A stack of four layers of electrons and holes

Fermions with the Coulomb interaction fill parallel planes, each with density 1/(πr_s²) and a neutralizing background in that plane, with no tunnelling. In Hartree units, we bound the ground-state energy per particle, ε, for d = 0.4, 1 and 3.

Layer | Height z | Charge | r_s | Flavours | Principal masses
1 | 0 | −1 | 0.8 | 2 | 1, 4
2 | d | 1 | 0.6 | 6 | 5
3 | 2d | 1 | 1 | 2 | 1, 9
4 | 3d | 1 | 1 | 2 | 2, 10

Bounds on ε are rounded outwards (lower ones down, upper ones up). Gaps and the trial's gain come from the printed numbers.

A layer with ν flavours has kinetic energy at least t = 1/(ν m r_s²), and its Fermi sea has the exchange energy −8/(3π√ν r_s), with m the masses' geometric mean and exchange reduced by the ellipse. From above, each layer is independently a sea, a polarized sea or a crystal (a polarized determinant of Gaussians on a triangular lattice). Let x be its share of the particles.

Layer | Share x | t | Exchange | Best state | Kinetic | Potential
1 | 225/913 | 0.39062 | −0.728 | sea | 0.3906 | −0.7283
2 | 400/913 | 0.09259 | −0.578 | polarized | 0.5556 | −1.4147
3 | 144/913 | 0.16667 | −0.558 | polarized | 0.3333 | −0.7889
4 | 144/913 | 0.11180 | −0.577 | polarized | 0.2236 | −0.8157
So Σxt = 0.18075 and ε ≤ −0.624.

From below (Onsager, Lieb–Narnhofer), smear each charge of layer i, and its background, over a ball of radius Rᵢ, and let zᵢⱼ be the layers' distances. By Newton's theorem that can only lower repulsion, and leaves attraction alone if Rᵢ + Rⱼ ≤ zᵢⱼ. The smeared energy is positive, once the self-energies 3x/(5R) are added. A sheet's potential is −2πn|z|, so unsmearing the backgrounds costs xᵢ⟨|zᵢⱼ + h − h′| − zᵢⱼ⟩/r_s,j² for each ordered pair of layers, h and h′ being heights in their balls. Within a layer that's 18xR/(35r_s²). For hollow shells 3/5 and 18/35 become 1/2 and 2/3.

d = 0.4 | 1 | 2 | 3 | 4
R | 0.176 | 0.224 | 0.619 | 0.792
R/r_s | 0.22 | 0.37 | 0.62 | 0.79
self-energy | 0.84014 | 1.17353 | 0.15288 | 0.11949
own background | 0.03485 | 0.14020 | 0.05021 | 0.06424
Opposite charges about touch for 1–2 (0.176 + 0.224 ≤ 0.4) and 1–3 (0.176 + 0.619 ≤ 0.8). The overlap 3–4 (0.619 + 0.792 > 0.4) costs 0.02935, 2–3 (0.224 + 0.619 > 0.4) costs 0.01705 and 2–4 (0.224 + 0.792 > 0.8) costs 0.00039. So ε ≥ 0.18075 − 2.28604 − 0.28950 − 0.04679, which certifies −2.442.

d = 1 | 1 | 2 | 3 | 4
R | 0.5 | 0.5 | 0.91 | 0.97
R/r_s | 0.63 | 0.83 | 0.91 | 0.97
self-energy | 0.29573 | 0.52574 | 0.10399 | 0.09756
own background | 0.09902 | 0.31294 | 0.07381 | 0.07868
Opposite charges about touch for 1–2 (0.5 + 0.5 ≤ 1). The overlap 3–4 (0.91 + 0.97 > 1) costs 0.00568 and 2–3 (0.5 + 0.91 > 1) costs 0.00147. So ε ≥ 0.18075 − 1.02302 − 0.56445 − 0.00715, which certifies −1.414.

d = 3 | 1 | 2 | 3 | 4
R | 0.86 | 0.65 | 1.08 | 1.08
R/r_s | 1.1 | 1.1 | 1.1 | 1.1
self-energy | 0.17194 | 0.40441 | 0.08762 | 0.08762
own background | 0.17031 | 0.40682 | 0.08760 | 0.08760
No two layers' balls overlap. So ε ≥ 0.18075 − 0.75159 − 0.75233, which certifies −1.324.

ε ≥ | d = 0.4 | d = 1 | d = 3
equal shells | −2.575 (R = 0.2) | −1.459 (R = 0.5) | −1.419 (R = 0.63)
unequal shells | −2.181 | −1.411 | −1.383
unequal balls | −2.442 | −1.414 | −1.324
best gap/0.805, the trial's gain over Σxt | 193% | 98% | 87%